Quantum free energy of scalar vibrations on a three-dimensional net with coordination 6 and 8 at T = 1/10

The infinite net has sites A, B and C in each cell (r₁,r₂,r₃). The bonds are A–A(1,0,0), A–B, A–B(0,−1,0), A–B(0,−1,−1), A–C, A–C(0,0,−1), A–C(0,−1,−1), B–B(1,0,0), B–C(−1,0,0), C–C(1,0,0) and their translates, where a bare letter means cell 0. Each site has one displacement u, with mass 1 on A and 2 on B, C. Bonds have energy ½κ(u − u′)², with κ = 1 on every bond. With ħ and Boltzmann's constant 1, bound W, the excess of the quantum over the classical free energy per mode.

Bounds are rounded outwards (lower ones down, upper ones up), and the gaps between them come from the printed numbers.

W is the mean of g = T ln(sinh y/y), y = 5√x, over the eigenvalues x = ω² of D, the matrix of force constants with each row divided by the mass of its site. As a sum of T ln(1 + x/ν²) over Matsubara frequencies ν, g(x) has derivatives of alternating sign. The absolute entries of D map the site weights (4, 1, 1) to (46, 21/2, 21/2), at most 23/2 times as much, so x ≤ 23/2.

Site A has six springs to mass 2 and two springs to mass 1, so Dᵢᵢ = 8 and (D²)ᵢᵢ = 8² + 6×1/2 + 2×1 = 69.
Each of the two sites B and C has three springs to mass 2 and three springs to mass 1, so Dᵢᵢ = 3 and (D²)ᵢᵢ = 3² + 3×1/4 + 3×1/2 = 45/4.

For k = 0, 1, …, the moments mₖ = ⟨xᵏ⟩ begin 1, 14/3, 61/2, 1453/6, 50899/24, 156189/8, 5918363/32, 57135533/32. The means of (23/2 − x)xᵏ begin 41/6, 139/6, 1303/12, 5313/8, 233543/48, 1266331/32.

A Gauss, Radau or Lobatto rule replaces the spectrum by a few weighted nodes with the same moments up to order K, fixing none, one or both ends of x's range as nodes. The others are the roots of a polynomial that is orthogonal under the weight which vanishes at those ends. The rule integrates a Hermite interpolant of g, whose remainder has one sign, so rules with a node at 0 give lower bounds and the others upper bounds.
K = 1: Lobatto gives (41/69) g(0) + (28/69) g(23/2), so W ≥ 0.545.
   Gauss gives g(14/3), so W ≤ 0.773.
K = 2: Radau gives (157/549) g(0) + (392/549) g(183/28), so W ≥ 0.681.
   Radau gives 0.8426 g(139/41) + (314/1995) g(23/2) ≈ 0.5303 + 0.2114, so W ≤ 0.742.
K = 3: Lobatto gives 0.1644 g(0) + 0.7255 g(1303/278) + 0.1101 g(23/2) ≈ 0 + 0.562 + 0.148, so W ≥ 0.710.
   Gauss, from the roots of 314x² − 3594x + 7195, gives 0.6684 g(2.586) + 0.3316 g(8.859) ≈ 0.352 + 0.381, so W ≤ 0.733.
K = 4: Radau, from the roots of 28780x² − 361576x + 869681, gives 0.069125 g(0) + 0.65965 g(3.2417) + 0.27122 g(9.322) ≈ 0 + 0.40316 + 0.32132, so W ≥ 0.7244.
   Radau, from the roots of 2274x² − 22405x + 39824, gives 0.5926 g(2.327) + 0.351622 g(7.52559) + 0.05578 g(23/2) ≈ 0.2905 + 0.3659 + 0.0749, so W ≤ 0.7313.
K = 5: Lobatto, from the roots of 258856x² − 2923490x + 6281851, gives 0.04576 g(0) + 0.6279 g(2.886) + 0.2906 g(8.407) + 0.03575 g(23/2) ≈ 0 + 0.3555 + 0.3234 + 0.0480, so W ≥ 0.7269.
   Gauss, from the roots of 721396x³ − 12032744x² + 55788071x − 68043704, gives 0.43668 g(1.9304) + 0.3520 g(5.024) + 0.2113314 g(9.725246) ≈ 0.18845 + 0.28503 + 0.25683, so W ≤ 0.7304.

Gaps are relative to the last row's midpoint, W ≈ 0.729, and some odd K are skipped.
K | W ≥ | W ≤ | gap/W
6 | 0.7283 | 0.7300 | 0.23%
7 | 0.72876 | 0.72967 | 0.12%
8 | 0.72916 | 0.72960 | 0.060%
10 | 0.72937 | 0.72952 | 0.021%
12 | 0.729431 | 0.729482 | 0.0070%
14 | 0.729451 | 0.729472 | 0.0029%
16 | 0.7294591 | 0.7294666 | 0.0010%
These rules and 16 exact moments took 0.2 s. The Wigner–Kirkwood series begins with about 1.944 − 10.59 + 133.5 − 2192 ≈ −2067, with growing terms. At K = 8, knowing only x ≤ 23 gives W ≤ 0.72964, and having no ceiling W ≤ 0.72967, which multiply the gap by 1.1 and 1.2.

The derivatives of √x and ln x alternate too, so the K = 16 rules put the zero-point energy per mode at 1.02550 ≤ ⟨ω⟩/2 ≤ 1.02578. For the classical free energy T⟨ln(ω/T)⟩ they give only the upper bound 0.2963, since the lower rule has a node at ω = 0.